Counting the levels of a harmonic trap with a Gaussian dimple

In the continuum in three dimensions, H = −½∇² + V(r) (ħ = 1, unit mass), with V(r) = r²/2 − e^(−8r²). For E = 9, 7 and 4.5, limit the number N(ℓ) of levels below E with angular momentum ℓ, and the total Σ(2ℓ + 1)N(ℓ).

Limits and their constants are rounded outwards to the digits shown (lower ones down, upper ones up), before being turned into whole counts; bounds on q may have an extra margin. The tables' limits and the percentages come from the printed numbers.

In t = ln r, N(ℓ) counts the levels of −d²/dt² − q below −λ², where λ = ℓ + ½ and q = r²(E − V)/0.5. At E = 9, q = 18r² − r⁴ + 2r²e^(−8r²), which peaks at r ≈ 3.0 and vanishes at 4.24. As q ≤ 81.01 ≤ 9.5², only ℓ ≤ 8 can count (Hardy). Each nodal interval needs its own share of ∫q₊^p dt, where q₊ = max(q, 0) (Bargmann for p = 1, otherwise Glaser–Martin–Grosse–Thirring):
∫q₊ dt ≈ 81.125, times 1/2, gives N ≤ 40.57/λ
∫q₊² dt ≈ 4374.6, times 3/16, gives N ≤ 820.3/λ³
∫q₊⁴ dt ≈ 1.9679×10⁷, times 945/8192, gives N ≤ 2271000/λ⁷
∫√q₊ dt ≈ 14.210, times 2/π, gives N ≤ 9.05, as V is monotonic (Calogero–Cohn)
Solvable wells in t, with y ∝ r^b, give both limits. Morse's c + A(2y − y²) has ⌈(√A − √(λ² − c))/|b| − ½⌉ levels. A negative count means none. Interval arithmetic proves:
(a) Aimed at ℓ = 6, y = (r/3)² allows q ≥ −1 + 82(2y − y²), so N ≥ ⌈4.027 − √(λ² + 1)/2⌉.
(b) Aimed at ℓ = 0, y = (r/2.9)² allows q ≥ 75(2y − y²), so N ≥ ⌈3.830 − λ/2⌉.
(c) Aimed at ℓ = 6, y = (r/3)² allows q ≤ 1.01 + 80(2y − y²), so N ≤ ⌈3.973 − √(λ² − 1.01)/2⌉ for λ² > 1.01.
(d) Aimed at ℓ = 0, y = (r/3.1)² allows q ≤ 0.08 + 87(2y − y²), so N ≤ ⌈4.164 − √(λ² − 0.08)/2⌉.
The table has the three integral limits that depend on λ, which are to be rounded down, and the lettered ones, which are to be rounded up. Then come the range that all the limits prove, Calogero and Cohn's included, and the true N from a validated node count.
ℓ | p=1 | p=2 | p=4 | (a) | (b) | (c) | (d) | proved | N
0 | 81.2 | 6570 | 291000000 | 3.46 | 3.58 | none | 3.96 | 4 | 4
1 | 27.1 | 244 | 133000 | 3.12 | 3.08 | 3.42 | 3.43 | 4 | 4
2 | 16.3 | 52.5 | 3730 | 2.68 | 2.58 | 2.83 | 2.93 | 3 | 3
3 | 11.6 | 19.2 | 353 | 2.20 | 2.08 | 2.30 | 2.42 | 3 | 3
4 | 9.02 | 9.01 | 60.8 | 1.72 | 1.58 | 1.78 | 1.92 | 2 | 2
5 | 7.38 | 4.94 | 14.92 | 1.23 | 1.08 | 1.27 | 1.42 | 2 | 2
6 | 6.25 | 2.99 | 4.64 | 0.73 | 0.58 | 0.77 | 0.92 | 1 | 1
7 | 5.41 | 1.95 | 1.71 | 0.24 | 0.08 | 0.26 | 0.42 | 1 | 1
8 | 4.78 | 1.34 | 0.71 | −0.26 | −0.42 | −0.24 | −0.08 | 0 | 0
The total is exactly 4 + 12 + 15 + 21 + 18 + 22 + 13 + 15 = 120. For ℓ ≤ 8, Bargmann alone allows 698, and all the integrals 310. Numerically, as λ rises from ½, N drops at λ ≈ 2.01, 4.00, 6.00 and 8.00. These have Σλ ≈ 20.01 and Σλ³ ≈ 800.1, which are 49% and 98% of their Lieb–Thirring limits, 40.57 and 820.3.

At E = 7, q = 14r² − r⁴ + 2r²e^(−8r²), which peaks at r ≈ 2.6 and vanishes at 3.74. As q ≤ 49.01 ≤ 7.5², only ℓ ≤ 6 can count. The integrals are about 49.125, 1601.1, 2635400 and 11.077, so N ≤ 24.57/λ, 300.3/λ³, 304100/λ⁷ and 7.06.
(a) Aimed at ℓ = 0, y = (r/2.6)² allows q ≥ 47(2y − y²), so N ≥ ⌈2.927 − λ/2⌉.
(b) Aimed at ℓ = 0, y = (r/2.8)² allows q ≤ 0.13 + 54(2y − y²), so N ≤ ⌈3.175 − √(λ² − 0.13)/2⌉.
ℓ | p=1 | p=2 | p=4 | (a) | (b) | proved | N
0 | 49.2 | 2410 | 39000000 | 2.67 | 3.01 | 3–4 | 3
1 | 16.4 | 88.98 | 17800 | 2.17 | 2.45 | 3 | 3
2 | 9.83 | 19.3 | 499 | 1.67 | 1.94 | 2 | 2
3 | 7.02 | 7.01 | 47.3 | 1.17 | 1.44 | 2 | 2
4 | 5.46 | 3.30 | 8.14 | 0.67 | 0.94 | 1 | 1
5 | 4.47 | 1.81 | 1.998 | 0.17 | 0.44 | 1 | 1
6 | 3.78 | 1.10 | 0.63 | −0.33 | −0.06 | 0 | 0
The total, 56, is bracketed by 3 + 9 + 10 + 14 + 9 + 11 = 56 and 4 + 9 + 10 + 14 + 9 + 11 = 57.

At E = 4.5, q = 9r² − r⁴ + 2r²e^(−8r²), which peaks at r ≈ 2.1 and vanishes at 3.00. As q ≤ 20.26 ≤ 5.5², only ℓ ≤ 4 can count. The integrals are about 20.375, 273.66, 76873 and 7.1696, so N ≤ 10.19/λ, 51.32/λ³, 8868/λ⁷ and 4.57.
(a) Aimed at ℓ = 0, y = (r/2.1)² allows q ≥ −0.05 + 20(2y − y²), so N ≥ ⌈1.736 − √(λ² + 0.05)/2⌉.
(b) Aimed at ℓ = 3, y = (r/2.1)² allows q ≤ 1.6 + 19(2y − y²), so N ≤ ⌈1.680 − √(λ² − 1.6)/2⌉ for λ² > 1.6.
(c) Aimed at ℓ = 0, y = (r/2.2)² allows q ≤ 0.09 + 22(2y − y²), so N ≤ ⌈1.846 − √(λ² − 0.09)/2⌉.
ℓ | p=1 | p=2 | p=4 | (a) | (b) | (c) | proved | N
0 | 20.4 | 411 | 1140000 | 1.46 | none | 1.65 | 2 | 2
1 | 6.80 | 15.3 | 520 | 0.97 | 1.28 | 1.12 | 1–2 | 2
2 | 4.08 | 3.29 | 14.6 | 0.48 | 0.61 | 0.61 | 1 | 1
3 | 2.92 | 1.20 | 1.38 | −0.02 | 0.05 | 0.11 | 0–1 | 1
4 | 2.27 | 0.57 | 0.24 | −0.52 | −0.47 | −0.39 | 0 | 0
The total, 20, is bracketed by 2 + 3 + 5 = 10 and 2 + 6 + 5 + 7 = 20.